Intensity-dependent Rabi model with a Kerr term: can a converged truncation be trusted?

A doublet (σz = ±1, σ₊ = σ₋† = |↑⟩⟨↓|) couples to an untruncated oscillator a. In units of a's quantum,
H = a†a + 2.5σz + 0.0002a†²a² + 0.51(a√(a†a) + √(a†a)a†)(σ₊ + σ₋).
Among the states that H connects to |0,↓⟩ (no quanta), the lowest level seems to settle when a few are kept. Is that plateau the sector's ground energy?

Bounds are rounded outwards (lower ones down, upper ones up). Gaps and percentages come from the printed numbers, and the percentage for the plateau is rounded up.

a√(a†a)σ₊ annihilates |0,↓⟩, and √(a†a)a†σ₊ and √(a†a)a†σ₋ alternately generate |0,↓⟩, |1,↑⟩, |2,↓⟩, |3,↑⟩, |4,↓⟩, …. In this chain d(n) = ⟨n|H|n⟩ and β(n) = ⟨n−1|H|n⟩², counting sites from 0.
|2j,↓⟩: d(2j) = 2j − 2.5 + 0.0002(2j)(2j−1) = 0.0008j² + 1.9996j − 2.5, β(2j) = 0.2601(2j)².
|2j+1,↑⟩: d(2j+1) = (2j+1) + 2.5 + 0.0002(2j+1)(2j) = 0.0008j² + 2.0004j + 3.5, β(2j+1) = 0.2601(2j+1)².
Thus d = −2.5, 3.5, −0.4996, 5.5012, 1.5024, 7.504, 3.506, 9.5084, … and β = 0, 0.2601, 1.0404, 2.3409, 4.1616, 6.5025, 9.3636, 12.7449, ….

Cut after sites 1, 2, 3, 4, 6 and 8, the chain gives the upper bounds −2.5430412, −2.5469596, −2.5476756, −2.5478029, −2.5478392 and −2.5478417.

Further along, a flat wave of alternating sign has about this energy:
n | (d(n) + d(n+1))/2 | β(n+1) | β(n+2) | mean d minus both √β
2 | 2.5008 | 2.3409 | 4.1616 | −1.07
4 | 4.5032 | 6.5025 | 9.3636 | −1.11
10 | 10.52 | 31.4721 | 37.4544 | −1.21
20 | 20.58 | 114.7041 | 125.8884 | −1.35
40 | 40.82 | 437.2281 | 458.8164 | −1.51
100 | 102.5 | 2653.2801 | 2706.0804 | −1.03
200 | 208.5 | 10508.3001 | 10613.1204 | 2.97
400 | 432.5 | 41824.3401 | 42033.2004 | 23.0

For any weight q > 0, a link can lower the energy by at most qψ(n)² + (β/q)ψ(n−1)², by a completed square. So H ≥ diag R, with R(n) = d(n) − q(n) − β(n+1)/q(n+1) and q(0) = 0. The weights q(2j) = 0.5(2j) and q(2j+1) = 0.51(2j+1) give
R(2j) = 0.0008j² + 1.9996j − 2.5 − 0.5(2j) − 0.51(2j+1) = 0.0008j² − 0.0204j − 3.01,
R(2j+1) = 0.0008j² + 2.0004j + 3.5 − 0.51(2j+1) − 0.5202(2j+2) = 0.0008j² − 0.06j + 1.9496.
So the lowest energy is E ≥ R(26) = −3.14.

Now keep up to 79 sites exact. Positive Schur pivots on those sites prove each lower bound. With S = d(0) − E ≈ 0.0478:
last site kept | lower (pivots) | upper (chain cut there) | gap/S | time
9 | −3.14 (tail) | −2.54 | 13 | 3 ms
18 | −3.14 (tail) | −2.54 | 13 | 4 ms
31 | −3.14 (tail) | −2.54 | 13 | 7 ms
45 | −3.06 (tail) | −2.54 | 11 | 6 ms
61 | −2.88 (tail) | −2.54 | 7.1 | 8 ms
78 | −2.5478419635 | −2.5478419634 | 2.1e-9 | 10 ms
(tail): set by the least R further out.

So the plateau is the lowest level, to within 0.0006% of S. The last trial state peaks on site 0, |0,↓⟩, with ⟨a†a⟩ ≈ 0.0157 and ⟨σz⟩ ≈ −0.982 (uncertified). The first bound is short by 1239% of S.